Certified bond orders and spin densities of a seven-site cluster with 13 bonds in the Hubbard model

The seven sites have one orbital each, and the 13 bonds are 1–2–3–4–5, 1–3, 1–4, 1–5, 1–6, 2–4, 2–5, 2–6, 2–7 and 4–6. The Hamiltonian is H = −t Σ hᵢⱼ + Σ εᵢnᵢ + U Σ nᵢ↑nᵢ↓, where hᵢⱼ = Σσ (c†ᵢσ cⱼσ + h.c.) hops along a bond. Here t = 1 and U = 4, so energies are in units of t. The site energy εᵢ is −2 on site 7, and 0 elsewhere.

Consider the lowest state of this finite lattice model with seven electrons and total spin S = Sᶻ = 1/2, or the equal mixture if there are several. We bound its expectation values of 12 local operators X, such as h₂₇, Sᶻ₃, n₃↑n₃↓ and S₂·S₇. A bond's order is ⟨hᵢⱼ⟩/2.

Bounds are rounded outwards (lower ones down, upper ones up, after a tiny safety margin that can shift even round values). Ratios and percentages come from the printed numbers.

The one-electron levels are −4.266, −2.131, 0 (twice), 1, 1.203 and 2.194, so seven free electrons leave an open shell, with three in the two orbitals at 0. A Lanczos vector of spin 1/2 over 1225 determinants shows that the lowest doublet has ⟨H⟩ ≤ −6.9135, against −6.4331 for the best determinant found, a correlation energy of 0.4804. So that doublet's ⟨X⟩ lies between the least and greatest values over all moments that obey its ceiling on ⟨H⟩, make ⟨A†B⟩ a positive semidefinite matrix, and have ⟨A†Z⟩ = 0 for Z = Σnᵢ − 7 and the total Sᶻ − 1/2 and S⁺. They are also invariant under the 12 permutations of the sites that preserve H. A and B run over 1, cᵢσ, nᵢ, nᵢ↑nᵢ↓, cᵢ↑cᵢ↓ and the spins Sᵢ and the families below, together with adjoints, spin-rotated images and i ↔ j.

level | added | moments | ⟨H⟩ ≥ | room under the ceiling | room/correlation energy | seconds for all X
1 | nᵢ↓cᵢ↑ on the 7 sites | 154 | −7.8808 | 0.9673 | 201% | 1.8
2 | Sᶻᵢcⱼ↑ + S⁻ᵢcⱼ↓ on the 13 bonds; Sᶻᵢcₖ↑ + S⁻ᵢcₖ↓ on the 8 pairs i, k two bonds apart | 567 | −6.9838 | 0.0703 | 15% | 17
3 | c†c and cc on all 21 pairs (the D, Q and G conditions); c†ⱼ↓cᵢ↑cᵢ↓ on the 13 bonds; nᵢcⱼ↑ on the 13 bonds | 1331 | −6.9246 | 0.0111 | 2.3% | 120
4 | stationarity conditions, ⟨[H, A†B]⟩ = 0, true of any eigenstate, for A and B of the form cᵢ↑ or nᵢ↓cᵢ↑ | 1331 | −6.9232 | 0.0097 | 2.0% | 120

Each end of each interval on ⟨X⟩ has its own verified certificate.

X | level 1 | level 2 | level 3 | level 4 | symmetry-averaged trial state
h₁₂ | [−0.28, 1.11] | [0.29, 0.65] | [0.391, 0.533] | [0.438, 0.485] | 0.461
h₁₃ | [0.20, 0.81] | [0.516, 0.678] | [0.5824, 0.6400] | [0.6000, 0.6201] | 0.6158
h₁₄ | [−0.73, 1.65] | [−0.13, 0.55] | [−0.058, 0.119] | [−0.019, 0.091] | −0.009
h₂₃ | [−0.09, 0.95] | [0.32, 0.61] | [0.406, 0.520] | [0.443, 0.481] | 0.462
h₂₇ | [−0.10, 1.92] | [1.20, 1.61] | [1.364, 1.518] | [1.419, 1.461] | 1.450
h₂₇ − h₁₄ | [−0.97, 2.15] | [0.84, 1.63] | [1.302, 1.535] | [1.350, 1.475] | 1.459
Sᶻ₁ | [−0.25, 0.35] | [−0.14, 0.11] | [−0.130, −0.083] | [−0.126, −0.090] | −0.123
Sᶻ₃ | [−0.21, 0.31] | [0.100, 0.263] | [0.2221, 0.2517] | [0.2259, 0.2495] | 0.2467
n₃↑n₃↓ | [0.00, 0.21] | [0.028, 0.088] | [0.0386, 0.0568] | [0.0449, 0.0517] | 0.0462
n₇↑n₇↓ | [−0.01, 0.97] | [0.23, 0.58] | [0.339, 0.476] | [0.389, 0.422] | 0.410
S₁·S₄ | [−0.73, 0.73] | [−0.09, 0.19] | [0.103, 0.167] | [0.114, 0.160] | 0.158
S₂·S₇ | [−0.74, 0.74] | [−0.48, −0.23] | [−0.4109, −0.3183] | [−0.3727, −0.3528] | −0.3647

Level 2 proves that ⟨h₂₇⟩ > ⟨h₁₄⟩. Level 3 proves that the spin density on site 1 is negative. Subtracting level 4's intervals of h₂₇ and h₁₄ would give [1.328, 1.480], 1.22 times as wide as bounding the difference itself. Stationarity narrows the intervals by 20% for Sᶻ₃ up to 79% for S₂·S₇.

A worse trial state raises the ceiling. At level 3 the interval for h₁₄ then grows like this:

ceiling raised by | room | interval | width/√room
0 | 0.0111 | [−0.058, 0.119] | 1.7
0.01 | 0.0211 | [−0.079, 0.176] | 1.8
0.03 | 0.0411 | [−0.108, 0.271] | 1.9
0.2 | 0.2111 | [−0.242, 0.833] | 2.3

From the first row to the third, the width goes as the room to the power 0.58.